Bounds from concavity in the t–J model on a chain with hexagons and four sites per cell at n = 3/4

Spin-½ electrons move on an infinite one-dimensional lattice with sites A, B, C and D in each cell, and the operators c are projected so that no site is doubly occupied. Each cell's bonds, with the far end's cell offset in brackets, are of three types:
  α: A–B
  β: A–C, A–D
  γ: C–D(1), D–C(1)
Coordination numbers are 3 for A, C and D, and 1 for B.

  H = Σ_bonds [−t T_ij + J(S_i·S_j − (1/4) n_i n_j)],

with T_ij = Σ_σ (c†_iσ c_jσ + h.c.), n_i = n_i↑ + n_i↓ and S_i the spin at i. Here t = 1 and J = 0.5. There are n = 3/4 electrons per site, or 3 per cell, and e is the ground-state energy per site. What do energy bounds at other values of J prove about w = ⟨∂H/∂J⟩ per site, in any ground state at J = 0.5?

Bounds on e and w are rounded outwards (lower ones down, upper ones up). Gaps come from the printed numbers.

Here w = 0.25⟨S_i·S_j on α bonds⟩ − 0.0625⟨n_i n_j on α bonds⟩ + 0.5⟨S_i·S_j on β bonds⟩ − 0.125⟨n_i n_j on β bonds⟩ + 0.5⟨S_i·S_j on γ bonds⟩ − 0.125⟨n_i n_j on γ bonds⟩, averaged over equivalent terms. The ground state at J = 0.5 is a trial state at any other J, so e(J) ≤ e(0.5) + (J − 0.5)w. A lower bound at a larger J therefore limits w from below, and one at a smaller J from above.

Lower bounds come from Anderson's argument. In a symmetry-averaged state equivalent terms have equal means, so one cell of H − μ Σ n_i has the same mean as any cluster operator h with the same total coefficient for each type of term. That mean is at least the lowest level of h over all particle numbers. The equivalent sites are C ~ D. The coefficients are optimized on the sites A0 B0 C0 D0 C1, and then on A0 B0 C0 D0 A1 B1 C1 D1 C2 D2, there with T_ij and S_i·S_j allowed on further pairs, in 8 s a point. Sites are named by position, so B1 is site B of cell 1. Upper bounds are from matrix-product states of bond dimension up to 56. The gap between the two is given relative to the energy that the upper bound gains over uncorrelated sites, filled at random.

At J = 0.5, with sites numbered from 1 as listed, the coefficients on five sites, at μ = 0.97, round to
  h = −T_12 − 0.72 T_13 − 1.28 T_14 − 2 T_45 + 0.5 S_1·S_2 + 0.48 S_1·S_3 + 0.52 S_1·S_4 + S_4·S_5 − 0.125 n_1 n_2 + 0.17 n_1 n_3 − 0.42 n_1 n_4 − 0.25 n_4 n_5 − 0.97 n_1 − 0.97 n_2 − 0.31 n_3 − 0.93 n_4 − 0.7 n_5.
With 0, 1, 2, … electrons the lowest levels are about 0.00, −3.35, −5.47, −6.241, −6.241, −5.78. The proved minimum gives e ≥ [−6.2414 + 0.97 × 3]/4 ≥ −0.833.

At J = 1, the coefficients on five sites, at μ = 0.02, round to
  h = −T_12 − 0.62 T_13 − 1.38 T_14 − 2 T_45 + S_1·S_2 + 0.69 S_1·S_3 + 1.31 S_1·S_4 + 2 S_4·S_5 − 0.25 n_1 n_2 − 0.38 n_1 n_3 − 0.12 n_1 n_4 − 0.5 n_4 n_5 − 0.02 n_1 − 0.02 n_2 + 0.08 n_3 − 0.39 n_4 + 0.27 n_5.
The levels are about 0.00, −2.66, −4.05, −4.291, −4.291, −3.82. The proved minimum gives e ≥ [−4.2912 + 0.02 × 3]/4 ≥ −1.058.

The table's other lower bounds, including all those on 10 sites, come from separate certificates that are not shown. Unless stated otherwise, what follows uses the better lower bound in each row.
J | lower bound, 5 sites | lower bound, 10 sites | upper bound | uncorrelated sites | gap
0 | −0.647 | −0.574 | – | – | –
0.125 | −0.691 | −0.615 | – | – | –
0.25 | −0.737 | −0.659 | −0.601 | −0.044 | 10%
0.375 | −0.784 | −0.705 | – | – | –
0.5 | −0.833 | −0.752 | −0.685 | −0.088 | 11%
0.75 | −0.937 | −0.851 | – | – | –
1 | −1.058 | −0.952 | −0.873 | −0.176 | 11%
1.5 | −1.336 | −1.168 | – | – | –
2 | −1.644 | −1.421 | – | – | –

The chords from J = 0.5 are:
  to 0: w ≤ (−0.685 + 0.574)/0.5 ≤ −0.222
  to 0.125: w ≤ (−0.685 + 0.615)/0.375 ≤ −0.186
  to 0.25: w ≤ (−0.685 + 0.659)/0.25 ≤ −0.104
  to 0.375: w ≤ (−0.685 + 0.705)/0.125 ≤ 0.160
  to 0.75: w ≥ (−0.851 + 0.685)/0.25 ≥ −0.664
  to 1: w ≥ (−0.952 + 0.685)/0.5 ≥ −0.534
  to 1.5: w ≥ (−1.168 + 0.685) ≥ −0.483
  to 2: w ≥ (−1.421 + 0.685)/1.5 ≥ −0.491
So −0.483 ≤ w ≤ −0.222, from J = 1.5 and 0. The trial state has −0.362 (uncertified). With five sites the range is −0.640 to −0.076. The short chord to 0.75 is not the best, and over so small a step the gap 0.067 amounts to 0.27 in w.

At J = 0.25 the best chords go to 1.5 and 0: w ≥ (−1.168 + 0.601)/1.25 ≥ −0.454 and w ≤ (−0.601 + 0.574)/0.25 ≤ −0.108, against −0.317 in the trial state.
At J = 1 the best chords go to 2 and 0: w ≥ (−1.421 + 0.873) ≥ −0.548 and w ≤ (−0.873 + 0.574) ≤ −0.299, against −0.426 in the trial state.
These two ranges overlap, so they do not prove that w changes at all. Concavity also fills in the table: e(0.625) is at least the average of −0.752 and −0.851, so at least −0.802, and at most −0.685 + 0.125 × (−0.222) ≤ −0.712.